A one-dimensional mixture of three Bose gases with contact repulsion

Spinless particles fill an infinite line, with ħ = 1, total density 1 and pair potentials λc δ(x − x′). We bound the ground-state energy per particle, E, at λ = 0.02, 0.2, 0.5 and 10.

Species | Density | Mass | c with A | c with B | c with C
A (boson) | 0.7 | 1 | 4 | 4 | 3
B (boson) | 0.2 | 1 | 4 | 4 | 3
C (boson) | 0.1 | 5 | 3 | 3 | 3

Bounds on E and e(γ) are rounded outwards (lower ones down, upper ones up). Gaps come from the printed numbers.

A Lieb–Liniger gas of density n, inverse mass μ and coupling g has the energy density μn³e(γ)/2, with γ = g/(μn). Here e rises from γ at weak coupling to π²/3, and is enclosed from its integral equation, at the unrounded γ. The lowest state of any symmetry is bosonic, so this is a lower bound for any set of species that share μ and g. Split H into such pieces, where the μ's of those that hold a species add to at most its 1/mass, and the g's of those that hold a pair to at most its λc. The pieces' energies add to a lower bound.

λ | Piece | n | μ | g | γ | e(γ) ≥ | Energy
0.02 | ABC | 1 | 0.2 | 0.052 | 0.260 | 0.20809 | 0.020809
0.02 | AB | 0.9 | 0.8 | 0.028 | 0.0389 | 0.035732 | 0.010419
So E ≥ 0.03122. Unused coupling: AC 0.008, BC 0.008, CC 0.008.
0.2 | ABC | 1 | 0.2 | 0.25 | 1.25 | 0.7557 | 0.07557
0.2 | AB | 0.9 | 0.8 | 0.549 | 0.763 | 0.5170 | 0.15076
So E ≥ 0.2263. Unused coupling: AA 0.001, AB 0.001, AC 0.35, BB 0.001, BC 0.35, CC 0.35.
0.5 | ABC | 1 | 0.2 | 0.54 | 2.70 | 1.2701 | 0.1270
0.5 | AB | 0.9 | 0.8 | 1.46 | 2.03 | 1.0599 | 0.3091
So E ≥ 0.436. Unused coupling: AC 0.96, BC 0.96, CC 0.96.
10 | ABC | 1 | 0.2 | 9.5 | 47.5 | 3.029 | 0.3029
10 | AB | 0.9 | 0.8 | 30.5 | 42.4 | 3.000 | 0.8748
So E ≥ 1.177. Unused coupling: AC 20.5, BC 20.5, CC 20.5.

From above, a group of species shares one Lieb–Liniger wavefunction, with μ averaged over its particles and g over its pairs. Groups that overlap are independent, and add the mean field λc n n′ for each two of their species. Separate domains divide the line; n is then the density inside one, and its energy is weighted by its share.

λ | Group | Domain (share) | n | μ | g | γ | e(γ) ≤ | Energy
0.02 | ABC | 1 (1) | 1 | 0.92 | 0.0762 | 0.0828 | 0.07316 | 0.033654
So E ≤ 0.03366.
0.2 | AB | 1 (0.92) | 45/46 | 1 | 0.8 | 0.818 | 0.5466 | 0.23539
0.2 | C | 2 (0.08) | 1.25 | 0.2 | 0.6 | 2.40 | 1.182 | 0.01847
So E ≤ 0.2539.
0.5 | AB | 1 (0.92) | 45/46 | 1 | 2 | 2.04 | 1.0658 | 0.4590
0.5 | C | 2 (0.08) | 1.25 | 0.2 | 1.5 | 6.00 | 1.9186 | 0.0300
So E ≤ 0.489.
10 | AB | 1 (0.94) | 45/47 | 1 | 40 | 41.8 | 2.997 | 1.2363
10 | C | 2 (0.06) | 5/3 | 0.2 | 30 | 90.0 | 3.149 | 0.0875
So E ≤ 1.324.

Method | λ = 0.02 | λ = 0.2 | λ = 0.5 | λ = 10
E ≥, pieces of one species (0.02 s per λ) | 0.01827 | 0.1279 | 0.234 | 0.539
E ≥, pieces of up to two species (0.05 s) | 0.02862 | 0.2129 | 0.410 | 1.098
E ≥, pieces of up to three species (0.07 s) | 0.03122 | 0.2263 | 0.436 | 1.177
E ≤, all independent | 0.03489 | 0.2940 | 0.650 | 8.840
E ≤, one group | 0.03366 | 0.2540 | 0.495 | 1.378
E ≤, all apart | 0.03416 | 0.2539 | 0.490 | 1.324
E ≤, best grouping | 0.03366 | 0.2539 | 0.489 | 1.324
best gap/upper bound | 7.2% | 11% | 11% | 11%